An infinite Lieb-lattice sheet of As, with a cell of 9 bohr and model ions

The sheet has two perpendicular axes of 9 bohr, and each cell holds As at (0, 0, 0), (1/2, 0, 0), (0, 1/2, 0), given as two fractions of those axes and a height z in bohr. The atoms are clamped model ions, with Z = 5, r_c = 0.9 for As. They repel as point charges, and attract an electron by −Z[erf(2r/r_c + 2) + erf(2r/r_c − 2)]/2r. Electrons, N = 15 per cell, move in all of three-dimensional space with kinetic energy p²/2 and repulsion 1/r (atomic units). Bound the ground-state energy per cell, e, in the limit of large periodic supercells. Then do the same for a second geometry (puckered sheet), with N = 20. That sheet has two perpendicular axes of 6.7 and 9.2 bohr, and each cell holds As at ±(0, 0.09, 2.15), ±(1/2, 0.41, 2.15), given as two fractions of those axes and a height z in bohr.

Bounds are rounded outwards (lower ones down, upper ones up). Gaps, percentages and bounds on energy differences come from the printed numbers.

From below. Replace the repulsion by erf(r/s)/r with s = 1.7, which is smaller and has a positive Fourier transform. Its energy then lies above its tangent at any reference charge (Onsager). Neutralize each ion by Gaussian clouds ∝ exp(−r²/w²), with the charges 5 (w = 1.9). The electrons become independent, and a cloud of charge q adds q erf(r/√(w² + s²))/r to its ion's potential, which makes it short-ranged:

r | 0.5 | 1 | 2 | 3 | 5
As | 1.1 | −1.0 | −0.67 | −0.16 | −0.0055

The constants per cell are −N/(s√π) = −4.978 for the electrons' self-energy, −13.308 for the clouds', and 1.082 from the leftover repulsions Σqq′ erfc(d/√(w² + w′² + s²))/d between sites at distance d. They come from these pairs, at unrounded d:

pair | d | number per cell | energy
As–As | 4.500 | 4 | 1.008
As–As | 6.364 | 4 | 0.073
As–As | 9.000 | 6 | 0.001
others | – | – | 0.0002

Neumann walls can only lower the levels, so cut space at a centred slab of thickness 10. Outside it the potential exceeds −0.017, so nothing there lies below the Fermi level, −0.0953. Each screened ion's potential is negative from the walls on, so adding its mirror images lowers the potential inside and makes it periodic. Those bands are certified with 2129 cosine and plane waves, where a Schur complement for the others costs 0.0053, and on 49 k-points, where concavity in k costs 0.037. With both allowances they sum to at least −5.010, and the occupied ones, with all but the farthest waves' part of that complement, are:

band | parity | near k = 0 | sampled range | electrons | energy
1 | even in z | −0.655 | −0.655 to −0.601 | 2 | −1.269
2 | even in z | −0.484 | −0.539 to −0.484 | 2 | −1.042
3 | even in z | −0.397 | −0.537 to −0.397 | 2 | −0.912
4 | even in z | −0.342 | −0.342 to −0.197 | 2 | −0.580
5 | even in z | −0.323 | −0.323 to −0.133 | 2 | −0.418
6 | odd in z | −0.218 | −0.218 to −0.154 | 2 | −0.389
7 | even in z | −0.079 | −0.156 to −0.079 | 1.61 | −0.206
8 | odd in z | −0.069 | −0.122 to −0.069 | 1.35 | −0.151
9 | odd in z | −0.003 | −0.115 to −0.003 | 0.04 | −0.005
The energies total −4.972. Concavity, the farthest waves and rounding take off another 0.038.

From above. Take Bloch orbitals that vanish on the walls (1952 waves, periodic parts frozen around each of 16 k-points). Confining the electric field to the slab can only raise its energy (Thomson), which bounds the electrostatics by an Ewald sum over mirror images, whose cores only repel. The freezing damps exchange at separation r by no more than a factor 1 − (r/19)², and what lies beyond is negative and dropped.

trial state | kinetic | ions and Hartree ≤ | exchange ≤ | e ≤ | time
unpolarized | 6.455 | −20.515 | −3.955 | −18.01 | 11 s

The lower bound depends on the clouds as follows, each with its own s. The sums list the three constants in the order above, and gaps are relative to the trial state's exchange energy.

clouds | s | constants + bands | e ≥ | gap to −18.01, over 3.955 | time
points (w = 0) | 2.4 | −3.526 − 17.631 + 0.181 − 3.623 | −24.60 | 167% | 3 s
5 (w = 1.9) | 1.7 | −4.978 − 13.308 + 1.082 − 5.010 | −22.22 | 106% | 3 s

At fixed clouds, s trades two losses, measured here in the best trial state: the dropped repulsion erfc(r/s)/r, mirror images included, and the energy of the density's fluctuations about its mean.

s | dropped repulsion | fluctuations | constants + bands | e ≥
0.77 | 0.377 | 7.35 | −10.991 − 15.138 + 0.527 − 1.234 | −26.84
1.2 | 0.943 | 3.76 | −7.052 − 14.379 + 0.715 − 2.380 | −23.10
1.7 | 1.93 | 2.09 | −4.978 − 13.308 + 1.082 − 5.010 | −22.22
2.1 | 2.95 | 1.44 | −4.030 − 12.408 + 1.513 − 7.749 | −22.68
2.5 | 4.13 | 1.04 | −3.385 − 11.529 + 2.077 − 10.806 | −23.65

The walls can also be moved in. The spreads are the electrons' uncertified rms z.

slab | potential outside ≥ | e ≥ (Neumann) | spread | e ≤ (Dirichlet) | spread
6 | −0.49 | −24.97 | some at the floor | −17.28 | 1.08
8 | −0.100 | −22.30 | 1.40 | −17.87 | 1.26
10 | −0.017 | −22.22 | 1.38 | −18.01 | 1.36

So −22.22 ≤ e ≤ −18.01, a gap of 0.281 per electron. Per cell it is 106% of the trial exchange energy and 23% of the upper bound's size. Narrowing the slab to 6 costs 2.75 below and 0.73 above, and there the proved floor outside, which is not sharp, limits the Fermi level. At s = 1.7 the two losses make up 45.8% and 49.6% of the gap, and the band sum's allowances 1.0%, which leaves 3.6% for the rest.

The second sheet. With s = 1.6 and the clouds 5 (w = 1.9), the pair terms include 0.980 from 4 As–As at 4.460, 0.403 from 2 As–As at 4.608, 0.037 from 4 As–As at 6.700, 0.019 from 4 As–As at 7.096 and 0.035 from 8 As–As at 7.132. In a slab of 15, the floor outside is −0.0044 and the bands fill to −0.0782:

band | near k = 0 | sampled range | electrons | energy
1 | −0.631 | −0.631 to −0.540 | 2 | −1.187
2 | −0.565 | −0.593 to −0.516 | 2 | −1.111
3 | −0.444 | −0.500 to −0.418 | 2 | −0.911
4 | −0.323 | −0.473 to −0.323 | 2 | −0.796
5 | −0.255 | −0.264 to −0.196 | 2 | −0.494
6 | −0.207 | −0.254 to −0.194 | 2 | −0.465
7 | −0.196 | −0.223 to −0.169 | 2 | −0.377
8 | −0.158 | −0.223 to −0.152 | 2 | −0.340
9 | −0.113 | −0.136 to −0.106 | 2 | −0.242
10 | −0.078 | −0.130 to −0.078 | 2 | −0.204
The energies total −6.127. Concavity, the farthest waves and rounding take off another 0.060.

trial state | kinetic | ions and Hartree ≤ | exchange ≤ | e ≤ | time
unpolarized | 8.525 | −27.408 | −5.454 | −24.33 | 19 s

clouds | s | constants + bands | e ≥ | gap to −24.33, over 5.454 | time
points (w = 0) | 2.4 | −4.702 − 23.508 + 0.267 − 5.093 | −33.04 | 160% | 17 s
5 (w = 1.9) | 1.6 | −7.052 − 18.041 + 1.478 − 6.187 | −29.81 | 100% | 15 s

s | dropped repulsion | fluctuations | constants + bands | e ≥
0.72 | 0.444 | 10.6 | −15.672 − 20.281 + 0.755 − 1.550 | −36.75
1.1 | 1.06 | 5.59 | −10.258 − 19.432 + 0.978 − 2.751 | −31.47
1.6 | 2.31 | 2.95 | −7.052 − 18.041 + 1.478 − 6.187 | −29.81
2 | 3.65 | 1.96 | −5.642 − 16.843 + 2.091 − 9.890 | −30.29
2.4 | 5.27 | 1.38 | −4.702 − 15.660 + 2.930 − 14.119 | −31.56

slab | potential outside ≥ | e ≥ (Neumann) | spread | e ≤ (Dirichlet) | spread
11 | −0.17 | −30.16 | some at the floor | −24.07 | 2.45
13 | −0.031 | −29.84 | 2.56 | −24.29 | 2.52
15 | −0.0044 | −29.81 | 2.53 | −24.33 | 2.55

So −29.81 ≤ e ≤ −24.33, a gap of 0.274 per electron. Per atom (3 in the first cell and 4 in the second), the second energy minus the first lies between −1.45 and 1.33, though the upper bounds alone differ by −0.08.